Confining the equilibrium size of ¹A₁ in two electrons on charges 1/2, 1/2, 1/3, 1/3 and 1/3 (centred tetrahedron)

Two electrons move in the continuum around fixed point charges: X(2), X(3), X(4) and X(5) form a regular tetrahedron, at a distance R from X(1) at its centre. In atomic units Ĥ = h₁ + h₂ + 1/r₁₂ + C/R, with h = −∇²/2 − (1/2)/r_X(1) − (1/2)/r_X(2) − (1/3)/r_X(3) − (1/3)/r_X(4) − (1/3)/r_X(5). Here C/R is the centres' exact repulsion, so C is 3·(1/6)/1 + (1/4)/1 + 3·(1/9)/1.633 + 3·(1/6)/1.633 ≈ 1.260. The point group is C3v, with X(1) at (0, 0, 0.08)R, X(2) at (0, 0, −0.92)R and X(3) at (0.94, 0, 0.42)R and the others placed by symmetry. E(R) is the lowest level in ¹A₁ (totally symmetric). Where is its minimum, with the shape held fixed?

Bounds are rounded outwards (lower ones down, upper ones up), C is rounded down in the bound for small R, and each chord's constant term comes from its rounded slope. Gaps and percentages come from the printed numbers, and the gaps are rounded up.

At each size, h is replaced by certified lower bounds on its levels, and 1/r₁₂ by the smaller (Q r₁₂ Q)⁻¹ on a set Q of orbital pairs. That is Bazley's lower bound on E, and it also gives a ρ below the next level. A normalized ψ of K correlated Gaussians gives the upper bound λ, with residual r = (Ĥ − λ)ψ. For a shift c that makes Ĥ + c positive, (Ĥ − E)(Ĥ − ρ)/(Ĥ + c) ≥ 0. This weighted form of Temple's inequality puts E within the gap μ(ρ + c)/(ρ − λ) of λ, for a certified μ ≥ ⟨r|(Ĥ + c)⁻¹|r⟩, rounded up far enough to cover the rounding of λ. An uncertified scan with a small basis locates the well and guides the choice of sizes. At R = 1.73, where ρ = −0.272 and c = 1.742:

K | λ | weighted gap
8 | −0.5066 | 0.00615·1.47/0.2346 ≤ 0.0386
16 | −0.50860 | 0.00131·1.47/0.23660 ≤ 0.00814
32 | −0.50900 | 0.000281·1.47/0.23700 ≤ 0.00175
64 | −0.509097 | 3.04×10⁻⁵·1.47/0.237097 ≤ 0.000189
128 | −0.5091069 | 4.41×10⁻⁶·1.47/0.2371069 ≤ 0.0000274

The well's lowest upper bound is U = −0.5091069, at R = 1.73. Other sizes, each with its own c, can do with fewer Gaussians where they lie well above that:

R | Bazley | ρ | K | λ | weighted gap | best lower bound L | seconds
0.6 | 0.0212 | 0.520 | 8 | 0.0474 | 0.00861·3.12/0.4726 ≤ 0.0569 | 0.0212 | 8.1
1.3 | −0.4987 | −0.184 | 32 | −0.48380 | 0.000205·1.777/0.29980 ≤ 0.00122 | −0.48502 | 9.6
1.63 | −0.5198 | −0.257 | 128 | −0.5081665 | 3.86×10⁻⁶·1.52/0.2511665 ≤ 0.0000234 | −0.5081899 | 45
1.705 | −0.5201 | −0.268 | 128 | −0.5090547 | 3.17×10⁻⁶·1.483/0.2410547 ≤ 0.0000196 | −0.5090743 | 53
1.73 | −0.5200 | −0.272 | 128 | −0.5091069 | 4.41×10⁻⁶·1.47/0.2371069 ≤ 0.0000274 | −0.5091343 | 55
1.755 | −0.5198 | −0.275 | 128 | −0.5090519 | 4.09×10⁻⁶·1.457/0.2340519 ≤ 0.0000255 | −0.5090774 | 56
1.83 | −0.5184 | −0.283 | 128 | −0.5083108 | 3.51×10⁻⁶·1.419/0.2253108 ≤ 0.0000222 | −0.5083330 | 65
2.2 | −0.5038 | −0.309 | 64 | −0.496280 | 3.19×10⁻⁵·1.249/0.187280 ≤ 0.000213 | −0.496493 | 21
4.5 | −0.3858 | −0.317 | 8 | −0.3801 | 0.00700·0.743/0.0631 ≤ 0.0825 | −0.3858 | 7.2
9.5 | −0.2928 | −0.268 | 8 | −0.2897 | 0.00281·0.74/0.0217 ≤ 0.0959 | −0.2928 | 7.5
20 | −0.2683 | −0.235 | 8 | −0.2669 | 0.00167·0.842/0.0319 ≤ 0.0441 | −0.2683 | 15

Scaling lengths by R turns R²Ĥ into a kinetic energy plus R times a fixed potential, so R²E is concave and lies above its chords. Between sizes a and b, R²(E − U) is therefore at least its own chord less |U|(R − a)(b − R). Give each size with L > U the reach w = R√((L − U)/|U|), rounded down. By Cauchy–Schwarz, E stays above U between two sizes whose reaches add up to more than the step between them:

R | L − U | w | w + next w, against the step
0.6 | 0.5303069 | 0.612 | 0.894 > 0.7
1.3 | 0.0240869 | 0.282 | 0.3511 > 0.33
1.63 | 0.0009170 | 0.0691 | 0.0827 > 0.075
1.705 | 0.0000326 | 0.0136 | —
1.73 | −0.0000274 | no reach | —
1.755 | 0.0000295 | 0.0133 | 0.0846 > 0.075
1.83 | 0.0007739 | 0.0713 | 0.4173 > 0.37
2.2 | 0.0126139 | 0.346 | 2.556 > 2.3
4.5 | 0.1233069 | 2.21 | 8.4 > 5
9.5 | 0.2163069 | 6.19 | 19.89 > 10.5
20 | 0.2408069 | 13.7 | —

For small R, uniting the centres and dropping the electrons' repulsion (1s², charge 2) gives E ≥ −4 + 1.2603/R, which is at least 0.20 up to R = 0.3. Its reach there is 0.354, and 0.966 > 0.3 joins it to R = 0.6. For large R, the lowest level of h is above −0.2001 at R = 20 and never falls on stretching (Lieb and Simon), so from there on E ≥ −0.4002 > U. Over all R, then, E is lowest between R = 1.705 and 1.755 (±1.4%). The chords there, rounded down to R²E ≥ 1.5138379 − 1.7558532R and 1.5336805 − 1.7673229R, keep E above −0.509140 and −0.509140, so that minimum is in [−0.509140, −0.5091069]. The minimum is between 0.2591069 and 0.259140 below separated centres with one 1s electron on a charge 1/2 and one 1s electron on another charge 1/2 (−1/8 − 1/8 = −0.25), a depth known to ±0.0064%. Other ways of breaking up, or of changing shape, may lie lower. Bazley's bounds alone first exceed U at R = 1.3 and 2.2, going outwards.